Temple's bound with a proved gap for a 16-site piece of the square lattice in the Hubbard model

The sites, with one orbital each, lie on a square grid:

     1   2
 3   4   5
 6       7   8   9
10  11  12  13  14
15  16

The 20 nearest-neighbour bonds are 1–2, 3–4–5, 7–8–9, 10–11–12–13–14, 15–16, 1–4, 2–5, 3–6, 5–7, 6–10, 7–12, 8–13, 9–14, 10–15 and 11–16. The Hamiltonian is H = −t Σ hᵢⱼ + Σ εᵢnᵢ + U Σ nᵢ↑nᵢ↓, where hᵢⱼ = Σσ (c†ᵢσ cⱼσ + h.c.) hops along a bond. Here t = 1 and U = 4, so energies are in units of t. The site energy εᵢ is −2 on sites 5 and 11, and 0 elsewhere.

With five electrons and total spin 3/2, this finite lattice model has 24,752 multiplets, with energies E₀ ≤ E₁ ≤ …. We bound E₀ from both sides, using only products of the Hamiltonian with vectors.

Bounds are rounded outwards: lower ones (including Temple's ρ) down, and upper ones (the mean energies) up. Differences and percentages come from the printed numbers.

Temple's inequality says that a state with mean energy m and variance σ² gives E₀ ≥ m − σ²/(ρ − m), provided that m < ρ ≤ E₁. It follows from ⟨(H − E₀)(H − ρ)⟩ ≥ 0. A Ritz value for E₁ is an upper bound, so it can't serve as ρ. But the repulsion is positive, so no level Eⱼ falls as U grows, and at U = 0 all are known. The one-electron levels are −3.3434, −3.1128, −2.3021, −1.5658, −1.0425, −1, −0.5021, −0.3503, −0.2800, 0.3483, 0.5120, 1, 1.2151, 1.8532, 2.0599 and 2.5106. Listing their occupations from the lowest up, the free quartets begin:

level | occupations | energy
E₀ | 2111 | −13.6675
E₁ | 1211 | −13.4369
E₂ | 21101 | −13.1442
E₃ | 211001 | −13.1017
E₄ | 12101 | −12.9136
E₅ | 121001 | −12.8711
E₆ | 1121 | −12.6262
E₇ | 2110001 | −12.6038
E₈ | 21100001 | −12.4520
E₉ | 21011 | −12.4079
E₁₀ | 211000001 | −12.3817
E₁₁ | 1210001 | −12.3732
E₁₂ | 210101 | −12.3654
E₁₃ | 12100001 | −12.2214

The free E₁ gives ρ = −13.437, but at U = 4 the best trial state has m = −12.6442738, which is above it. So start from E₁₃ ≥ −12.222 and raise U in steps, with the start and the steps planned from the numerical low spectrum up to the final U. Eⱼ ≥ x means that at most j levels lie below x, so finding i of them in a window under x leaves at most j − i below the window, there and at all larger U. Residuals verify each value to 10⁻⁴ (1.1 s in all, without the planning).

U | known | eigenvalues found below that | conclusion
0.25 | E₁₃ ≥ −12.222 | −12.2423, −12.2579, −12.2768, −12.2904, −12.3445 | E₈ ≥ −12.345
0.55 | E₈ ≥ −12.345 | −12.3549 | E₇ ≥ −12.355
1.2 | E₇ ≥ −12.355 | −12.3658, −12.3993, −12.4077 | E₄ ≥ −12.408
1.95 | E₄ ≥ −12.408 | −12.4218, −12.4672 | E₂ ≥ −12.468
3.3 | E₂ ≥ −12.468 | −12.4835 | E₁ ≥ −12.484

So ρ = −12.484 is valid at U = 4, whereas such a chain from E₈ or E₉ is estimated to end near −12.60 or −12.58. The trial states are Lanczos vectors grown from the free ground quartet, which has Σ⟨nᵢ↑nᵢ↓⟩ = 2×0.0013 + 2×0.0041 + 2×0.0026 + 2×0.0113 + 2×0.1861 + 2×0.0159 + 2×0.0058 + 2×0.0008 = 0.4558, and so m ≈ −13.6675 + 4×0.4558. The tridiagonal matrix begins with −11.85, −6.28, −5.25, −6.49, −4.96 on its diagonal and 1.99, 2.65, 3.25, 2.79 beside it. Lehmann's bound is Temple's for the vector of the same Krylov space that makes it highest. Widths are shares of the 0.800 that m gains in all.

Lanczos steps | m ≥ E₀ | σ² | ρ − m | Temple | width | Lehmann | width
0 | −11.844 | 3.97 | −0.640 | no bound | – | no bound | –
1 | −12.484 | 0.656 | 0.000 | no bound | – | no bound | –
2 | −12.58695 | 0.165 | 0.10295 | −14.19 | 200% | −13.90 | 164%
3 | −12.623 | 0.0612 | 0.139 | −13.07 | 56% | −12.93 | 38%
4 | −12.633 | 0.0271 | 0.149 | −12.82 | 23% | −12.75 | 15%
6 | −12.641 | 0.00738 | 0.157 | −12.689 | 6.0% | −12.666 | 3.1%
8 | −12.6433 | 0.00246 | 0.1593 | −12.659 | 2.0% | −12.6497 | 0.80%
10 | −12.64396 | 0.000906 | 0.15996 | −12.6497 | 0.72% | −12.6462 | 0.28%
12 | −12.64417 | 0.000287 | 0.16017 | −12.6460 | 0.23% | −12.64490 | 0.091%
15 | −12.644256 | 0.000070 | 0.160256 | −12.64470 | 0.056% | −12.64442 | 0.021%
20 | −12.6442738 | 0.0000033 | 0.1602738 | −12.644295 | 0.0027% | −12.644283 | 0.0012%

Taking E₀ ≈ −12.6442738, after four steps the upper bound is off by 0.011 and Temple's by 0.18. The inequality allows the admixed states to sit at ρ, 0.160 above E₀, while their typical excitation energy σ²/(m − E₀) is 0.0271/0.011 ≈ 2.5. The numerical E₁ ≈ −12.392 in place of ρ would narrow Temple's last bracket by a factor of 1.57. Temple's last bound is −12.644295, and Lehmann's best gives −12.644283 ≤ E₀ ≤ −12.6442738. This quartet is nondegenerate, with the next at least 0.1602738 higher.